Conditions for an energy difference from 2-RDM bounds: 8 electrons in 6 orbitals of the molecule CH₅BO₂ (SMILES CBOO) with its O3–O4–H9 angle at 100°

The molecule CH₅BO₂ (SMILES CBOO, with its heavy atoms numbered from the left), with its O3–O4–H9 angle set to 100°. Bond lengths in Å: O3–O4 1.43; O4–H9 0.97. We keep 8 electrons in 6 localized RHF/6-31G orbitals, and freeze the other 24. Filled in the mean field: 1 = σ(O4–H9), 2 = σ(O3–O4), 3 = p(O3), 4 = p(O4). Empty: 5 = σ*(O3–O4), 6 = σ*(O4–H9).

H = Σ h_pq E_pq + ½ Σ (pq|rs)(E_pq E_rs − δ_qr E_ps), where E_pq = a_p†a_q + b_p†b_q, and a and b annihilate up and down electrons. Our bounds are for this finite model, defined by these rounded integrals, with h_pq = h_qp, (pq|rs) = (qp|rs) = (rs|pq) and all others zero. Repulsion integrals under 3 were replaced by their mean field. All energies are in millihartree.
h11 = −4762, h22 = −4714, h33 = −3590, h44 = −4343, h55 = −4082, h66 = −3215, h12 = −298, h15 = 141, h16 = −681, h25 = 287, h26 = 22, h34 = −91, h56 = −6
(11|11) = 859, (11|22) = 512, (11|33) = 300, (11|44) = 665, (11|55) = 534, (11|66) = 710, (22|22) = 711, (22|33) = 543, (22|44) = 557, (22|55) = 694, (22|66) = 435, (33|33) = 717, (33|44) = 322, (33|55) = 549, (33|66) = 272, (44|44) = 792, (44|55) = 582, (44|66) = 552, (55|55) = 719, (55|66) = 453, (66|66) = 672
(12|12) = 30, (14|14) = 64, (15|15) = 33, (16|16) = 181, (23|23) = 27, (24|24) = 28, (25|25) = 228, (26|26) = 15, (35|35) = 24, (45|45) = 27, (46|46) = 25, (56|56) = 18
(11|12) = 16, (11|15) = −16, (11|16) = 100, (11|25) = −160, (11|26) = 18, (11|56) = 5, (22|12) = 43, (22|15) = −37, (22|16) = 109, (22|25) = 13, (22|26) = −5, (22|34) = 7, (33|12) = 20, (33|15) = −23, (33|16) = 30, (33|25) = 177, (33|26) = −8, (33|56) = −6, (44|12) = 20, (44|15) = −12, (44|16) = 174, (44|25) = −182, (44|26) = −9, (44|56) = 18, (55|12) = 32, (55|15) = −28, (55|16) = 128, (55|25) = 4, (55|26) = −8, (55|56) = 6, (66|15) = −6, (66|16) = 12, (66|25) = −124, (66|26) = 17, (66|56) = 8
(12|15) = −30, (12|16) = 15, (12|25) = −6, (12|26) = 13, (12|56) = −17, (14|23) = 6, (14|24) = 16, (14|45) = −12, (14|46) = 32, (15|16) = −7, (15|26) = −16, (15|56) = 20, (16|25) = −71, (16|26) = −14, (16|56) = 7, (23|24) = 9, (23|35) = 24, (23|45) = −4, (24|35) = 4, (24|45) = −26, (24|46) = 5, (25|56) = −10, (26|56) = −15, (45|46) = −5

Let Δ be the energy of the lowest doublet with 7 electrons less that of the lowest singlet with 8, which is an ionization energy within these orbitals. The difference of two lower bounds only estimates Δ. A rigorous window takes each lower bound against the other state's upper bound, so its width is the sum of the two gaps. Which conditions narrow it? The variational 2-RDM (two-electron reduced density matrix) lower bound, or bootstrap, is a semidefinite program. Its unknowns are the one- and two-body moments (expectation values), and it minimizes ⟨H⟩ under conditions that the true state meets. The moments that it finds, the minimizer, need not be those of any state. They can be taken real, and averaged over spin rotations and the changes of orbitals' signs that leave H unchanged. For an open shell, averaging over rotations makes the program smaller but the bound weaker. We start with the sum rules ⟨N⟩ = 8, ⟨E_pq N⟩ = 8⟨E_pq⟩ and ⟨S²⟩ = 0 for the singlet, or ⟨N⟩ = 7, ⟨E_pq N⟩ = 7⟨E_pq⟩ and ⟨S²⟩ = ¾ for the doublet, and with ⟨O†O⟩ ≥ 0 for every O that removes two electrons (the P condition), adds two (Q) or moves one (G). At each step we try further conditions, going on to larger ones, up to a limit, if none gains much. We shortlist them by their results, and from that list keep for both states the cheapest that narrows the window at least two thirds as much as the best. Where a cost differs between the states we give the larger.

For orbital 1, say, n1 = E11, m1 = 2 − n1, q1 = n1 − 1, S1 is its spin, and z1, s1 and d1 project on zero, single and double occupation. Numbers are computed in floating point unless they are called proved. Proved bounds are rounded outwards. Unproved energies and gains can be off by 1 in their last digit, as we round them so that they add up. Working uses the printed numbers, an expectation value given without working uses the unrounded moments, and a 0 may be a small number rounded.

The upper bounds come from trial states. Their main configurations are given as the number of electrons in each orbital, with their weights rounded down.
With 8 electrons, the lowest singlet eigenvector is at −20498.737, with 222200 96.6%, 202220 2.1%, 022202 0.68%, 112211 0.24%, 222020 0.05%, 220220 0.03%.
With 7 electrons, the lowest doublet eigenvector is at −20074.552, with 222100 56.1%, 221200 37.1%, 212110 1.7%, 211210 1.2%, 122101 1.0%, 202120 0.91%.
They put Δ at 424.185.

Step 1. P, Q and G leave gaps of 1.998 and 10.433. So the difference of the two lower bounds has an error of −8.435, and the window on Δ has width 12.431.

We look at the singlet. We show a few of the moments, rounded, in units of 10⁻⁴. We mostly pick ones that differ a lot from the trial state's, or that a test below depends on.
moment | meaning | trial state | minimizer
d5 | σ*(O3–O4) doubly occupied | 230 | 242
m1n5 | holes in σ(O4–H9) times electrons in σ*(O3–O4) | 48 | 119
m2n6 | holes in σ(O3–O4) times electrons in σ*(O4–H9) | 42 | 92
n5n6 | electrons in σ*(O3–O4) times electrons in σ*(O4–H9) | 35 | 131
S1·S5 | spin correlation of σ(O4–H9) and σ*(O3–O4) | 6 | 12
E61² | a pair from σ(O4–H9) to σ*(O4–H9) | −1666 | −1736
E51E62 | electrons from σ(O4–H9) to σ*(O3–O4) and from σ(O3–O4) to σ*(O4–H9) | −62 | 141
Against the trial state, the minimizer changes the terms of H that move no electrons by +2.49. Among the others, it saves most on moving two electrons from σ(O4–H9) and σ(O3–O4) to σ*(O3–O4) and σ*(O4–H9) (−1.29), then a pair from σ(O4–H9) to σ*(O4–H9) (−1.26), then a pair from σ(O3–O4) to σ*(O3–O4) (−1.00).
With K = n5 + n6 electrons excited, ⟨K(K − 1)⟩/⟨K⟩ would be 1 for double excitations alone. It is 1.02 in the trial state and 1.31 in the minimizer, whose excitations come in larger bunches.

To find the numbered tests, we scan thousands of simple inequalities at the minimizer, and pick a few that it breaks, favouring short ones with a large estimated gain.

(1) W = S5·S6 − 2 S1·S5 vanishes unless σ*(O3–O4) has an unpaired electron. If only orbital 6 has one too, W ≥ −¾, and if only 1 has, W ≥ −½. If both have, W is −¼ in the quartet and ¼ ± ½√7 in the doublets. So, rounding down, W ≥ −(9/8) s5.
⟨(9/8) s5 + S5·S6 − 2 S1·S5⟩ = (9/8)(20) + (−15) − 2(12) = −16.5, which is impossible. The trial state gives 6.1.

We look at the doublet.
moment | meaning | trial state | minimizer
n5 | electrons in σ*(O3–O4) | 667 | 801
m1n6 | holes in σ(O4–H9) times electrons in σ*(O4–H9) | 316 | 427
n5n6 | electrons in σ*(O3–O4) times electrons in σ*(O4–H9) | 33 | 301
E52 | an electron from σ(O3–O4) to σ*(O3–O4) | −318 | −289
E42E23 | electrons from σ(O3–O4) to p(O4) and from p(O3) to σ(O3–O4) | 59 | 239
Against the trial state, the minimizer changes the terms of H that move no electrons by +12.54. Among the others, it saves most on moving an electron from σ(O3–O4) to σ*(O3–O4) (−8.81), then a pair from σ(O3–O4) to σ*(O3–O4) (−5.26), then a pair from σ(O4–H9) to σ*(O4–H9) (−4.90).

Erdahl's T2 condition is ⟨O†O + OO†⟩ ≥ 0 for any sum O of products of a creator followed by two annihilators. The three-body terms cancel.
(2) This tests the amplitude for moving an electron from p(O3) to p(O4) with the T2 operators u = E32a5, v = E42a5 and w = E45a2, writing (u,v) for ⟨u†v + vu†⟩.
(u,u) = ⟨m2 − ½ m2m3 − ½ m2n5 + ½ m3n5 − 2 S2·S3⟩ = 730 − ½(337) − ½(1120) + ½(452) − 2(−16) = 259.5
(v,v) = ⟨½ m2 + ½ n5 + ½ m2q4 − ½ m2n5 − ½ q4n5 − 2 S2·S4⟩ = ½(730) + ½(801) + ½(199) − ½(1120) − ½(227) − 2(−20) = 231.5
(w,w) = ⟨½ m2 + ½ n5 + ½ m2q4 − ½ m2n5 − ½ q4n5 − 2 S4·S5⟩ = ½(730) + ½(801) + ½(199) − ½(1120) − ½(227) − 2(39) = 113.5
(u,v) = ⟨−½ E43n5 + E42E23⟩ = −½(−6) + 239 = 242
(u,w) = ⟨−½ E42E23 − ½ E53E45⟩ = −½(239) − ½(−88) = −75.5
(v,w) = ⟨−¼ m2 − ¼ n5 − ¼ m2q4 + ¼ m2n5 + ¼ q4n5 + S2·S4 − S2·S5 + S4·S5⟩ = −¼(730) − ¼(801) − ¼(199) + ¼(1120) + ¼(227) + (−20) − (−242) + 39 ≈ 165
For O = u − v + w, (O,O) = 259.5 + 231.5 + 113.5 − 2(242) + 2(−75.5) − 2(165) = −360.5, which is impossible. The trial state gives 233. Mixing in 360.5/593.5 ≈ 61% of the trial state would repair it, so alone it can close at most that much of the gap.

(3) An odd number of electrons in σ(O4–H9), σ(O3–O4) and σ*(O4–H9) leaves a net spin. With Y = m1 + m2 − n6 − 1 and T = S1 + S2 + S6, Y + 2Tz is odd, so its square is at least 1, and averaging over rotations gives 3Y² + 4T² ≥ 3.
⟨Y²⟩ = ⟨1 − m1 − m2 + 3 n6 + 2 z1 + 2 z2 + 2 d6 + 2 m1m2 − 2 m1n6 − 2 m2n6⟩ = 10000 − 287 − 730 + 3(282) + 2(83) + 2(180) + 2(81) + 2(30) − 2(427) − 2(137) = 9449
⟨T²⟩ = ⟨¾ s1 + ¾ s2 + ¾ s6 + 2 S1·S2 + 2 S1·S6 + 2 S2·S6⟩ = ¾(122) + ¾(369) + ¾(119) + 2(−10) + 2(−77) + 2(17) = 317.5
⟨3Y² + 4T² − 3⟩ = 3(9449) + 4(317.5) − 30000 = −383, which is impossible. The trial state gives 73.

T1 is like T2, but for products of three annihilators. Braces limit O to some orbitals. Three sets in braces give the orbitals for each of O's three factors. Doublet or quartet limits O to that spin. We can ask that a few orbitals have a positive reduced density matrix, with only the electron numbers and spins that the other orbitals can complete. Its higher moments are new unknowns, shared with any other condition on those orbitals.
A condition's cost is its number of Lagrange multipliers: one for an equation or inequality, and r(r + 1)/2 for each spin block with r rows, which makes 2034 for P, Q and G. Its gain is the rise in the bound when we add it and solve again.
To search for good orbitals for a type of condition, we estimate the gains of many choices for one state, solve with up to three of the most promising, and list the best for that state. Other candidates may just take the orbitals of a numbered test. In all we solve with 15 conditions, and list 9.
condition | cost | singlet's gain | doublet's gain | error | width
(2) alone | 1 | 0.000 | 0.389 | −8.046 | 12.042
T2 on {3,4}†{2,5}{2,5} | 39 | 0.000 | 0.900 | −7.535 | 11.531
quartet T2 on {1,5,6} | 45 | 0.150 | 0.778 | −7.807 | 11.503
density matrix of {1,5,6} | 104 | 0.750 | 1.702 | −7.483 | 9.979
density matrix of {1,2,6} | 104 | 0.668 | 0.910 | −8.193 | 10.853
(1) for every choice of orbitals | 120 | 0.114 | 0.027 | −8.522 | 12.290
T1 on {1,5}{1,2,6}{2,5,6} | 181 | 0.482 | 1.876 | −7.041 | 10.073
quartet T1 | 210 | 0.000 | 0.758 | −7.677 | 11.673
T1 on {1,2,5,6} | 220 | 0.540 | 2.099 | −6.876 | 9.792
We keep the density matrix of {1,5,6}, and the gaps become 1.248 and 8.731.

Step 2. The doublet has the larger gap.
moment | meaning | trial state | minimizer
m2 | holes in σ(O3–O4) | 632 | 734
n5 | electrons in σ*(O3–O4) | 667 | 792
m1n6 | holes in σ(O4–H9) times electrons in σ*(O4–H9) | 316 | 393
E52 | an electron from σ(O3–O4) to σ*(O3–O4) | −318 | −304
E42E23 | electrons from σ(O3–O4) to p(O4) and from p(O3) to σ(O3–O4) | 59 | 211

The negative eigenvalues of the whole T1 matrix, over spin orbitals, add up to −998 in those units, with most weight on products of the orbitals 146 (12%), 235 (9%), 245 (7%) and 255 (7%). Those of T2 add up to −4688, led by 5†25 (5%), 4†25 (4%), 2†25 (3%) and 3†25 (3%).

(4) This tests the amplitude for moving an electron from p(O3) to p(O4) with the T2 operators u = E32a5, v = E35a2 and w = E42a5.
(u,u) = ⟨m2 − ½ m2m3 − ½ m2n5 + ½ m3n5 − 2 S2·S3⟩ = 270
(v,v) = ⟨m2 − ½ m2m3 − ½ m2n5 + ½ m3n5 − 2 S3·S5⟩ = 152
(w,w) = ⟨½ m2 + ½ n5 + ½ m2q4 − ½ m2n5 − ½ q4n5 − 2 S2·S4⟩ = 246
(u,v) = ⟨−½ m2 + ¼ m2m3 + ¼ m2n5 − ¼ m3n5 + S2·S3 − S2·S5 + S3·S5⟩ = 144
(u,w) = ⟨−½ E43n5 + E42E23⟩ = 240
(v,w) = ⟨−½ E42E23 − ½ E53E45⟩ = −67
For O = u − v − w, (O,O) = 270 + 152 + 246 − 2(144) − 2(240) + 2(−67) = −234, which is impossible. The trial state gives 261. So alone it can close at most 234/495 ≈ 47% of the gap.

(5) An odd number of electrons in σ(O4–H9), p(O4) and σ*(O4–H9) leaves a net spin. With Y = m1 − q4 − n6 and T = S1 + S4 + S6, Y + 2Tz is odd, so 3Y² + 4T² ≥ 3.
⟨Y²⟩ = ⟨1 + m1 + n6 + 2 z1 − s4 + 2 d6 − 2 m1q4 − 2 m1n6 + 2 q4n6⟩ = 10000 + 280 + 264 + 2(71) − 5984 + 2(75) − 2(123) − 2(393) + 2(76) = 3972
⟨T²⟩ = ⟨¾ s1 + ¾ s4 + ¾ s6 + 2 S1·S4 + 2 S1·S6 + 2 S4·S6⟩ = ¾(138) + ¾(5984) + ¾(115) + 2(−57) + 2(−79) + 2(21) ≈ 4448
⟨3Y² + 4T² − 3⟩ = 3(3972) + 4(4448) − 30000 = −292, which is impossible. The trial state gives 139. So alone it can close at most 292/431 ≈ 68% of the gap.

T2′ extends T2 by letting each of its two squares add its own single annihilators, on any of the same orbitals, to O.
We solve with 32 conditions, and list 10. From a long list like this one we also drop some at random, but never the best of all for that state.
condition | cost | singlet's gain | doublet's gain | error | width
(5) alone | 1 | 0.000 | 0.109 | −7.374 | 9.870
(4) alone | 1 | 0.000 | 0.236 | −7.247 | 9.743
(4) with any coefficients | 6 | 0.000 | 0.247 | −7.236 | 9.732
T1 on {3,4}{1,2,5}{1,2,5} | 192 | 0.000 | 0.784 | −6.699 | 9.195
T1 on {1,2,5,6} | 220 | 0.259 | 0.987 | −6.755 | 8.733
density matrices of {1,2,5}, {1,4,6}, {2,4,5} and {3,4,5} | 416 | 0.369 | 2.090 | −5.762 | 7.520
T1 on {3,4}{2,5,6}{1,2,5,6} | 543 | 0.010 | 1.676 | −5.817 | 8.293
T2′ on {2,4,5} | 606 | 0.005 | 0.428 | −7.060 | 9.546
T1 on {1,2,4,5,6} | 875 | 0.363 | 1.705 | −6.141 | 7.911
T2 on {1,2,5,6}†{3,4}{1,2,5} | 1476 | 0.010 | 1.732 | −5.761 | 8.237
We keep the density matrices of {1,2,5}, {1,4,6}, {2,4,5} and {3,4,5}, and the gaps become 0.879 and 6.641.

Step 3. The doublet has the larger gap.
moment | meaning | trial state | minimizer
m2 | holes in σ(O3–O4) | 632 | 701
n5 | electrons in σ*(O3–O4) | 667 | 753
n5n6 | electrons in σ*(O3–O4) times electrons in σ*(O4–H9) | 33 | 106
E52 | an electron from σ(O3–O4) to σ*(O3–O4) | −318 | −293
E52² | a pair from σ(O3–O4) to σ*(O3–O4) | −2358 | −2487

We solve with 9 conditions, and list 4.
condition | cost | singlet's gain | doublet's gain | error | width
quartet T1 | 210 | 0.000 | 0.168 | −5.594 | 7.352
T1 on {1,2,5}{1,2,5}{3,4,6} | 423 | 0.000 | 0.364 | −5.398 | 7.156
density matrix of {1,2,5,6} | 846 | 0.779 | 2.003 | −4.538 | 4.738
quartet T2 on {1,2,4,5,6} | 1275 | 0.636 | 0.924 | −5.474 | 5.960
We keep the density matrix of {1,2,5,6}, and the gaps become 0.100 and 4.638.

Step 4. The doublet has the larger gap.
moment | meaning | trial state | minimizer
n5 | electrons in σ*(O3–O4) | 667 | 746
S1·S3 | spin correlation of σ(O4–H9) and p(O3) | −3 | 16
S3·S6 | spin correlation of p(O3) and σ*(O4–H9) | 1 | −15
E52 | an electron from σ(O3–O4) to σ*(O3–O4) | −318 | −288
E52² | a pair from σ(O3–O4) to σ*(O3–O4) | −2358 | −2485

We solve with 17 conditions, and list 8.
condition | cost | singlet's gain | doublet's gain | error | width
density matrix of {2,3,5} | 104 | 0.000 | 0.375 | −4.163 | 4.363
density matrix of {2,3,5,6} | 846 | 0.016 | 1.139 | −3.415 | 3.583
T1 on {1,2,3,4,5} | 875 | 0.008 | 0.183 | −4.363 | 4.547
quartet T2 on {1,2,3,4,5} | 1275 | 0.011 | 0.435 | −4.114 | 4.292
T1 on {2,5,6}{2,4,5,6}{1,3,4,5,6} | 1411 | 0.000 | 0.289 | −4.249 | 4.449
all of T1 | 2695 | 0.023 | 0.616 | −3.945 | 4.099
T2′ on {1,2,3,4,5,6}†{2,5}{2,3,4} | 3546 | 0.005 | 0.391 | −4.152 | 4.342
T2 on {1,2,3,4,5,6}†{2,4,5}{1,2,3,5} | 8745 | 0.013 | 1.096 | −3.455 | 3.629
We keep the density matrix of {2,3,5,6}, and the gaps become 0.084 and 3.499.

In one more step we find no promising test that differs much from the earlier ones. We solve with 4 conditions, but the one that we would keep narrows the window by only 13%. We stop without it.

For comparison, P, Q and G would leave 0.868 and 5.377 with all of T1 at a cost of 2695, or 0.011 and 1.392 with all of T2′ at a cost of 30201.

For the member of the multiplet with Sz = S, which S₊ annihilates, instead of the average over rotations, P, Q and G alone would cost 5772 and leave an energy gap of 5.972 for the doublet.

For the conditions that we kept, the Lagrange multipliers write H as a constant plus terms with nonnegative expectation values (a sum-of-squares certificate, too long to print). Rounding them and the trial states, checking in exact arithmetic and rounding the result outwards proves −20498.822 ≤ E(singlet) ≤ −20498.737 and −20078.052 ≤ E(doublet) ≤ −20074.552.
So 420.685 ≤ Δ ≤ 424.270.